Gap of a valence-bond solid of spins 2 and 3

An infinite chain repeats the sites A, B, C, of spins 2, 2, 3. H = Σhᵢ has 2P(4) on AB, P(3) + P(4) + 2P(5) on BC and 2P(3) + P(4) + 3P(5) on CA, where P(J) projects two neighbours on total spin J. Bound the bulk gap Δ.

All bounds are rounded outwards (lower ones down, upper ones up). The percentage width comes from the printed bounds, as does the percentage after “at least”, which is rounded down.

The ground state Ω has n = 1, 3, 3 spin-½ singlets on AB, BC, CA, which caps J at 3, 2, 2, and is unique by the AKLT argument. With x = Sᵢ·Sᵢ₊₁:
AB: J = 0, 1, 2, 3, 4 has x = −6, −5, −3, 0, 4, so h = (x + 6)(x + 5)(x + 3)x/1260
BC: J = 1, 2, 3, 4, 5 has x = −8, −6, −3, 1, 6, so h = (x + 8)(x + 6)(5x² − 38x + 93)/3780
CA: J = 1, 2, 3, 4, 5 has x = −8, −6, −3, 1, 6, so h = (x + 8)(x + 6)(25x² − 172x + 267)/7560

Upper bounds. The single mode ΣuᵢSᵢᶻΩ is orthogonal to Ω. Sᵢᶻ raises a bond's total spin J by at most 1, so the bond costs K|uᵢ − uᵢ₊₁|², with K the product of the top J's probability, the mean squared matrix element and the first penalty. Correlations are ⟨SᵢᶻSⱼᶻ⟩ = (Sᵢ+1)(Sⱼ+1)/3 times −n/(n+2) for each bond between.
bond | J: probability | squared element | K | −n/(n+2)
AB | 0: 1/10, 1: 27/100, 2: 7/20, 3: 7/25 | 3 → 4: 3/7 | 6/25 | −1/3
BC | 1: 3/5, 2: 2/5 | 2 → 3: 6/5 | 12/25 | −3/5
CA | 1: 3/5, 2: 2/5 | 2 → 3: 6/5 | 24/25 | −3/5
For uᵢ = (−1)ⁱ a cell has energy 168/25 and squared norm 334/11, so Δ ≤ 924/4175. Multiplying uᵢ by 1, 6, 3 on A, B, C changes these to 66 and 3679/11, so Δ ≤ 0.198. Optimizing a plane wave that alters Ω's matrix-product tensors on 1, 2, 3 sites (22, 104, 614 parameters, 3 s) gives Δ ≤ 0.198, 0.160, 0.154 at a phase per cell of π. On 2 sites, waves with Sᶻ = 0, 1, 2 give 0.160, 0.160, 0.438.

On three sites the penalized spins of the two bonds overlap by 6j symbols. The lowest sectors of h₁ + h₂ with several states in which both bonds can be penalized:
sites | total spin | bond spins | overlaps | least nonzero level
ABC | 1 | 4 × 3 | [[1/√70]] | 35E² − 105E + 69 = 0, E = 0.9722
ABC | 2 | 4 × 3,4 | [[√21/14,1/14]] | (E − 1)(49E² − 147E + 87) = 0, E = (21 − √93)/14
ABC | 3 | 4 × 3,4,5 | [[√385/35,√55/35,√5/70]] | (E − 1)(245E³ − 1225E² + 1783E − 627) = 0, E = 0.5153
ABC | 4 | 4 × 3,4,5 | [[√231/21,3/7,1/√84]] | (E − 1)(147E³ − 735E² + 961E − 165) = 0, E = 0.2015
BCA | 1 | 3 × 3 | [[2/5]] | 25E² − 75E + 42 = 0, E = (15 − √57)/10
BCA | 2 | 3,4 × 3,4 | [[7/10,√21/14], [√21/14,1/14]] | 2450E⁴ − 12250E³ + 18849E² − 10473E + 1440 = 0, E = 0.2012
BCA | 3 | 3,4,5 × 3,4,5 | [[19/60,√7/4,√77/42], [√7/4,41/140,√11/70], [√77/42,√11/70,1/210]] | 0.7092
BCA | 4 | 3,4,5 × 3,4,5 | [[−7/12,√231/28,√11/6], [√231/28,87/140,3√21/70], [√11/6,3√21/70,1/30]] | 1.510
CAB | 2 | 3,4 × 4 | [[√21/14], [1/14]] | 98E³ − 490E² + 741E − 348 = 0, E = 0.9829
CAB | 3 | 3,4,5 × 4 | [[√385/35], [√55/35], [√5/70]] | 490E⁴ − 3920E³ + 10607E² − 11027E + 3762 = 0, E = 0.7111
CAB | 4 | 3,4,5 × 4 | [[√231/21], [3/7], [1/√84]] | 294E⁴ − 2352E³ + 6017E² − 5165E + 990 = 0, E = 0.2656
CAB | 5 | 3,4,5 × 4 | [[√91/14], [√91/14], [1/√14]] | 14E³ − 112E² + 277E − 205 = 0, E = 1.364
Over all sectors, listed or not, the nonzero levels are at least 0.2014 on ABC; 0.2012 on BCA; 0.2656 on CAB. As H² ≥ Σ(hᵢ + hᵢ₊₁)² − Σhᵢ², and h² is at most its largest weight times h, H² ≥ γH holds with γ, set by CA, equal to 0.2012 + 0.2656 − 3, which is not positive.

Lower bounds. Let εₘ be the least nonzero level of m consecutive terms with open ends. Terms more than 1 apart commute, so their products are ≥ 0, and ‖h‖ ≤ 3. Squaring the block and adding its translates, as Knabe did, then gives Δ ≥ (mεₘ − 3)/(m − 1), which no length below makes positive. More flexibly, a semidefinite program makes Σᵢⱼhᵢhⱼ/(m − |i − j|) − γΣhᵢ/m + Y⊗1 − 1⊗Y ≥ 0 on the block, where Y acts on the excited states of m − 1 terms, within each total spin. Over all translates Y cancels and only distant products are missing, so H² ≥ γH and Δ ≥ γ.
m | largest matrix | εₘ ≥ | its total spin and sites | unknowns in Y | γ | seconds
2 | 5 | 0.2012 | 2, BCA | 7 | fails (≈ −1.0) | 0.06
3 | 22 | 0.1709 | 2, ABCA | 126 | fails (≈ −0.035) | 0.3
4 | 97 | 0.1704 | 4, ABCAB | 2688 | 0.132 | 8
5 | 433 | 0.1767 | 1, ABCABC | – | not run | 2

What mattered at m = 4. Each version of that inequality is limited by a worst block state (uncertified), whose products at distance 0, 1, … add up to about the best γ, in units of its energy. With Y = 0 it has 9, 43, 33, 15% of its energy on successive terms, whereas Y forces equal shares, on average over where the block starts.
version | % of its energy in the leading parts of h | products by distance | γ
Y = 0 | BC(3): 38, CA(3): 27, AB(4): 24, CA(4): 6, the rest: 5 | 1.509, −1.916, 0.239, 0.004 | none
no products beyond distance 1 | BC(3): 32, AB(4): 29, CA(3): 25, CA(4): 7, the rest: 7 | 1.544, −1.827 | none
full | BC(3): 48, CA(3): 23, AB(4): 21, CA(4): 4, the rest: 4 | 1.448, −1.524, 0.199, 0.010 | 0.132

So 0.132 ≤ Δ ≤ 0.154, a width of 14% of the upper bound. The bound from the best explicit u above is too high by at least 28%.